Dicke model of 20 + 10 + 5 qubits

Qubits with Pauli matrices X, Y, Z form groups of N = 20, 10 and 5, and Σₛ sums over group s. They couple to an untruncated mode through q = a + a† and yₛ = ΣₛXᵢ/√Nₛ. In units of a's quantum,
H = a†a + 0.125Σ₁Zᵢ + Σ₂Zᵢ + 2Σ₃Zᵢ + 0.3qy₁ + 0.5qy₂ + 0.2qy₃.
Enclose the ground energy E over all spin sectors, and ⟨q²⟩.

Bounds are rounded outwards (lower ones down, upper ones up), and product states' energies are rounded up. Gaps come from the printed numbers.

With |A|² = A†A, a†a = |a − a†|²/4 + q²/4 − 1/2, so the commuting coordinates x = (q, y₁, y₂, y₃) have the potential xᵀKx/4, with K = [1, 0.6, 1, 0.4; 0.6, 0, 0, 0; 1, 0, 0, 0; 0.4, 0, 0, 0]. The qubits' splittings are Δ = 0.25, 2, 4. If each group were an oscillator (Holstein–Primakoff), the squared frequencies would be the eigenvalues of diag(1, 0.25, 2, 4)(K + diag(0, 0.25, 2, 4)), so z⁴ − 21.0625z³ + 82.5825z² − 32.725z − 3.92 = 0 and z ≈ −0.0960, 0.559, 4.56, 16.0. A negative root means that ⟨X⟩ = 0 is unstable at large N, so there is no estimate. A product state with ⟨X⟩ = 0.923, 0.578, 0.197, and each mode in its best Gaussian state, gives E ≤ −23.9454. Ritz's method on 3822 permutation-symmetric states about it gives E ≤ −24.0200, a gain of C ≈ 0.0746.

From below, subtract |A|²/4 for one operator A on each mode and each qubit, as if the ground state were a Gaussian in x.
For a: A = (a − a†) + 0.884q + 0.767y₁ + 0.407y₂ + 0.084y₃. Its commutator leaves (0.884 − 1)/2 = −0.058.
For a qubit of group 1: A = −icY + 0.807(X − y₁/√20) + (0.104q + 0.133y₁ − 0.027y₂ − 0.002y₃)/√20. Its own X has the weight 0.807 + (0.133 − 0.807)/20 = 0.7733, so c = 0.25/0.7733 ≈ 0.32329 makes the commutator supply 0.125Z. In the sum over the group, Σ(X − y/√N)² = N − y² and its cross terms cancel, so the group costs 20(c² + 0.807²)/4 ≤ 3.7789.
For a qubit of group 2: A = −icY + 1.571(X − y₂/√10) + (0.425q − 0.204y₁ + 1.516y₂ − 0.007y₃)/√10. Its own X has the weight 1.571 + (1.516 − 1.571)/10 = 1.5655, so c = 2/1.5655 ≈ 1.27755, and the cost is 10(c² + 1.571²)/4 ≤ 10.2505.
For a qubit of group 3: A = −icY + 2.022(X − y₃/√5) + (0.163q − 0.032y₁ − 0.012y₂ + 2.019y₃)/√5. Its own X has the weight 2.022 + (2.019 − 2.022)/5 = 2.0214, so c = 4/2.0214 ≈ 1.9788266, and the cost is 5(c² + 2.022²)/4 ≤ 10.0053.
Let W's rows be the linear forms in x that end each A. What is left of K is
K + diag(0, 0.807², 1.571², 2.022²) − WᵀW = [0.000534, 0.000056, 0.000676, −0.00017; 0.000056, 0.002631, 0.000302, −0.000982; 0.000676, 0.000302, 0.003263, 0.000598; −0.00017, −0.000982, 0.000598, 0.005014].
That is positive semidefinite, with the nonzero pivots 5.3e-4, 0.0026, 0.0024, 0.0043, so E ≥ −0.058 − 3.7789 − 10.2505 − 10.0053 = −24.0927.

With more digits, and with parts of W left out:
restriction | lower bound | gap/C | time
no x in the mode's A (adiabatic) | −24.446 | 5.7 | 20 ms
W diagonal | −26.042 | 27 | 20 ms
no q in the qubits' A | −24.232 | 2.8 | 20 ms
no y in the mode's A | −24.434 | 5.5 | 20 ms
no restriction | −24.0767 | 0.76 | 20 ms

Re-optimized squares give H + 0.05q² ≥ −23.2989 and H − 0.01q² ≥ −24.2993. Subtracting E ≤ −24.02 and dividing shows 14.422 ≤ ⟨q²⟩ ≤ 27.93 in the ground state, where a's vacuum has 1.

With one thing changed, and C taken afresh in each row:
change | product state's ⟨X⟩ | its energy | oscillator estimate | E | gap/C
mode–qubit couplings × 0.25 | 0, 0, 0 | −22.5000000 | −22.5105377 | [−22.5105298, −22.5105272] | 2.5e-4
× 0.5 | 0, 0, 0 | −22.500000 | −22.547497 | [−22.547232, −22.547166] | 0.0014
× 0.75 | 0.502, 0.169, 0.048 | −22.527 | unstable | [−22.673, −22.659] | 0.11
× 1.5 | 0.991, 0.905, 0.516 | −33.286 | unstable | [−33.393, −33.319] | 2.2
× 2 | 0.997, 0.971, 0.754 | −50.372 | unstable | [−50.455, −50.389] | 3.9
each N × 4 | 0.923, 0.578, 0.197 | −95.781 | unstable | [−95.912, −95.855] | 0.77
each N × 20 | 0.923, 0.578, 0.197 | −478.909 | unstable | [−479.039, −478.983] | 0.76